A strict-correlation bound on the ground state of three electrons hopping on 8 sites of a triangular lattice

A finite lattice model has three spin-½ electrons, at most two per site. Along two unit vectors at 60°, the sites are A (2,0), B (3,0), C (2,1), D (3,1), E (1,2), F (2,2), G (0,3), H (1,3):

   A B
    C D
   E F
  G H

The Coulomb pair energy 120/r is rounded to w = 120, 69, 60, 45, 40 at squared distances r² = 1, 3, 4, 7, 9. A pair on one site has w = 180. A trap 24r² around C gives the rounded site energies v = A 24, B 24, C 0, D 24, E 24, F 24, G 96, H 72. With n_i counting the particles on site i, the Hamiltonian is Ĥ = T + Σ v_i n_i + W, where W is the total repulsion and T hops with amplitude −t = −20 along the bonds AB, AC, BC, BD, CD, CE, CF, DF, EF, EG, EH, FH, GH. E₀ is its lowest eigenvalue.

Bounds are rounded outwards (lower ones down, upper ones up). Gaps come from the printed numbers.

The pair energies are
    A   B   C   D   E   F   G   H
A 180 120 120  69  69  60  45  45
B     180 120 120  60  69  40  45
C         180 120 120 120  60  69
D             180  69 120  45  60
E                 180 120 120 120
F                     180  69 120
G                         180 120
H                             180

Upper bounds. Without hopping, the best configuration (list of occupied sites) is ADE, with repulsion 69 + 69 + 69 = 207 and site energy 72, so E₀ ≤ 279. A trial vector from diagonalizing 224 states of least |S_z| gives E₀ ≤ 174.71, with ⟨n⟩ = A 0.52, B 0.46, C 0.40, D 0.40, E 0.42, F 0.30, G 0.19, H 0.31. Gaps are relative to the 104.29 that hopping gains.

Lower bounds. For any potential u, Ĥ = (T + Σ (v_i + u_i) n_i) + (W − Σ u_i n_i). The first part describes free fermions, and is at least the sum of its lowest filled levels, which are rounded down here. The second is classical, and is at least its minimum over the 112 configurations.
1. Take u = 0. The filled levels sum to −2·51.54 − 4.27 = −107.35. The classical minimum is 159, at ADG. So E₀ ≥ 51.65 (gap 118%).
2. Take u = −v, which leaves bare hopping. The filled levels sum to −2·70.33 − 40.49 = −181.15. The classical minimum is 207 + 72 = 279, at ADE. So E₀ ≥ 97.85 (gap 74%).
3. Take the mean field of the trial occupations, Σ_{j≠i} w_ij ⟨n_j⟩ + 90⟨n_i⟩, rounded and shifted: u = (38, 58, 112, 58, 64, 78, 0, 24). The filled levels sum to 2·21.77 + 45.48 = 89.02. The classical minimum is 234 − 194 = 40, at BCH. So E₀ ≥ 129.02 (gap 44%).
4. Maximize over u, which is Kohn–Sham theory with the strictly correlated functional, and round: u = (50, 56, 122, 56, 71, 92, 0, 26). The filled levels sum to 2·27.10 + 50.42 = 104.62. The classical minimum is 207 − 177 = 30, at ADE (tied with BCH, BEF and BFG). So E₀ ≥ 134.62 (gap 38%).

Before u is rounded, mixtures of the free ground states and of the classical minima share one density, A 0.42, B 0.58, C 0.33, D 0.42, E 0.44, F 0.25, G 0.23, H 0.33 (uncertified). The determinant of the filled levels is itself a trial state, with energy at most 189.6. The gap of 40.09 has two sources: the trial vector lies 10.36 above step 4's sum of levels and 29.73 above its classical minimum. Eight of the vector's likeliest configurations are
configuration | repulsion W | Σu | W − Σu above its minimum | probability
ADE | 69 + 69 + 69 = 207 | 177 | 0 | 0.084
ADH | 69 + 45 + 60 = 174 | 132 | 12 | 0.056
BCH | 120 + 45 + 69 = 234 | 204 | 0 | 0.043
BCE | 120 + 60 + 120 = 300 | 249 | 21 | 0.039
BDE | 120 + 60 + 69 = 249 | 183 | 36 | 0.038
ACH | 120 + 45 + 69 = 234 | 198 | 6 | 0.037
AEF | 69 + 60 + 120 = 249 | 213 | 6 | 0.034
BEF | 60 + 69 + 120 = 249 | 219 | 0 | 0.033

Changing the hopping, with u optimized anew and each gap relative to that hopping's gain:
t | E₀ ≥, with u = 0 | E₀ ≥, best u | E₀ ≤ | gap
2 | 178.4 | 275.29 | 277.95 | 253%
8 | 146.3 | 235.56 | 260.19 | 131%
20 | 51.6 | 134.62 | 174.71 | 38%
80 | −477.4 | −398.95 | −353.66 | 7.2%
200 | −1560.0 | −1481.71 | −1436.13 | 2.7%